The second S level of four bosons on a centre of charge 18, by projecting the repulsion

Four identical spinless bosons of unit mass and charge −1 move around a fixed charge Z = 18. In the continuum and in atomic units, H = Σᵢ(pᵢ²/2 − 18/rᵢ) + Σᵢ<ⱼ 1/rᵢⱼ. The sector S has L = 0 and even parity, with multiplets at E₁ ≤ E₂ ≤ …. Enclose E₂.

Bounds and ranges are rounded outwards (lower ends down, upper ends up), with the blocks' levels rounded down. The shares kept and each step's gap come from the printed numbers.

Without repulsion the orbitals lie at −162/n², and S begins with 1s⁴ at −648; 1s³2s at −526.5; 1s³3s at −504. So E₂ ≥ −526.5. As Z → ∞ the second level becomes 1s³2s. The hydrogenic Slater integrals of 1s³2s, in units of Z, are F⁰ = 5/8 for 1s²; F⁰ = 17/81, G⁰ = 16/729 for 1s2s.

For a projector P on pair functions, Cauchy–Schwarz gives 1/r₁₂ ≥ P(P r₁₂ P)⁻¹P (Bazley). With a single function this replaces ⟨1/r₁₂⟩ by 1/⟨r₁₂⟩. At Z = 18 the six pairs of 1s³2s S are:
pair | number | ⟨1/r₁₂⟩ | ⟨r₁₂⟩ | share kept
1s² S | 3 | F⁰ = 11.25 | 0.1215 | 73%
1s2s S | 3 | F⁰ + G⁰ = 4.173 | 0.3428 | 70%
Summed over pairs, that keeps 33.4 of a repulsion of 46.3.

Let P cover all pairs from 1s–2s, so that a boson outside this set feels no repulsion. Lower all omitted orbitals of each l to the first of them, written for instance ≥3s (Fox). This comparison Hamiltonian splits into blocks. The inner block, with all four in the set, has five states, starting at −597.215 and −491.967. The others have infinitely degenerate levels. Here are the lowest few, one for each symmetry of the core, which is named by its largest component:
1s³ S + ≥3s: −460.584 − 162/9 ≥ −478.584
1s² S + ≥2p, ≥2p: −315.521 − 162/4 − 162/4 ≥ −396.521
No such block undercuts −491.967, so E₂ ≥ −491.967.

Next we add hydrogenic shells or compact orbitals r^(l+j) exp(−36r), j = 0, 1, …, whose one-boson levels are also replaced by lower bounds. Compact (1,1) means one s and one p in all. At each step E₂ lies above the lesser of the two block columns, and below full CI in the same orbitals, all verified in interval arithmetic. Gaps are relative to 44.509, the best CI energy's rise above −526.5, and times leave out the integrals and the other moves.
step | added | states | inner block's second level | lowest other block | CI | gap | seconds | other moves tried, and their gaps
1 | 1s–2s | 5 | −491.967 | S + ≥3s at −478.584 | −479.968 | 27% | 0.08 | –
2 | compact (1,1) | 22 | −486.128 | S + ≥3s at −473.382 | −480.422 | 13% | 0.02 | 3s: 24%
3 | compact (2,2,1) | 104 | −484.342 | S + ≥3s at −472.188 | −481.027 | 7.4% | 0.07 | 3s: 10%
4 | compact (3,3,2,1) | 464 | −483.514 | S + ≥3s at −471.827 | −481.373 | 4.8% | 0.2 | 3s: 5.4%; 2p: 7.0%
5 | compact (5,4,3,2) | 1795 | −482.928 | S + ≥3s at −471.658 | −481.736 | 2.7% | 0.4 | 3s: 3.3%; 2p: 4.5%
6 | compact (7,6,5,4,3) | 14813 | −482.553 | S + ≥3s at −471.471 | −481.904 | 1.5% | 3.4 | 3s: 2.0%; 2p: 2.5%
7 | 3s | 16050 | −482.520 | S + ≥4s at −463.596 | −481.990 | 1.2% | 2.0 | 2p: 1.4%
8 | 2p | 18485 | −482.503 | S + ≥4s at −463.595 | −481.991 | 1.2% | 3.0 | 4s: 1.2%
Thus −482.503 ≤ E₂ ≤ −481.991, from step 8.

These diagnostics are uncertified, and use unrounded values. The last CI state's repulsion of 42.8 comes mainly from the pair symmetries below. The fourth column is the share that the projection misses in each step's own CI state. The last is how far the second inner level, whichever state that then is, falls if this symmetry's repulsion is dropped.
symmetry | pairs | repulsion | missed at steps 1–8 | fall
S | 6.00 | 42.7 | 26%, 7.7%, 4.0%, 2.6%, 1.8%, 1.2%, 1.2%, 1.1% | 44.0
In all 0.48 is missed, 99.97% of it in S pairs, against a last gap of 0.512. Traces aside, the CI state (in brackets, the inner block's) has 4.000 (4.000) s bosons, and in unscreened orbitals it includes 94.6% (94.5%) 1s³2s, 3.2% (3.0%) 1s³3s, 0.52% (0.50%) 1s⁴ and 0.50% (0.48%) 1s²2s².

The S continuum starts at the lowest S level of three bosons, which a separate calculation puts in [−453.06, −453.05]. So E₂ is bound by 28.93 to 29.46. Step 8's other eigenvalues put E₁ in [−583.574, −582.771]. With the inner block's next level in place of its second, the lower bound on E₃ first clears −481.991 at step 1, with −478.584, and reaches −466.404 at step 8, which proves E₃ − E₂ ≥ 15.587.

Beyond first order, Δ = E₂ + (13/8)Z² − 2.57047Z lies in [−2.272, −1.759]. Projection and CI at other charges give:
Z = 6 (1s–4s, 2p + 25 compact): E₂ in [−44.960, −44.843], Δ in [−1.883, −1.765]
Z = 10 (1s–4s, 2p + 25 compact): E₂ in [−138.808, −138.562], Δ in [−2.013, −1.766]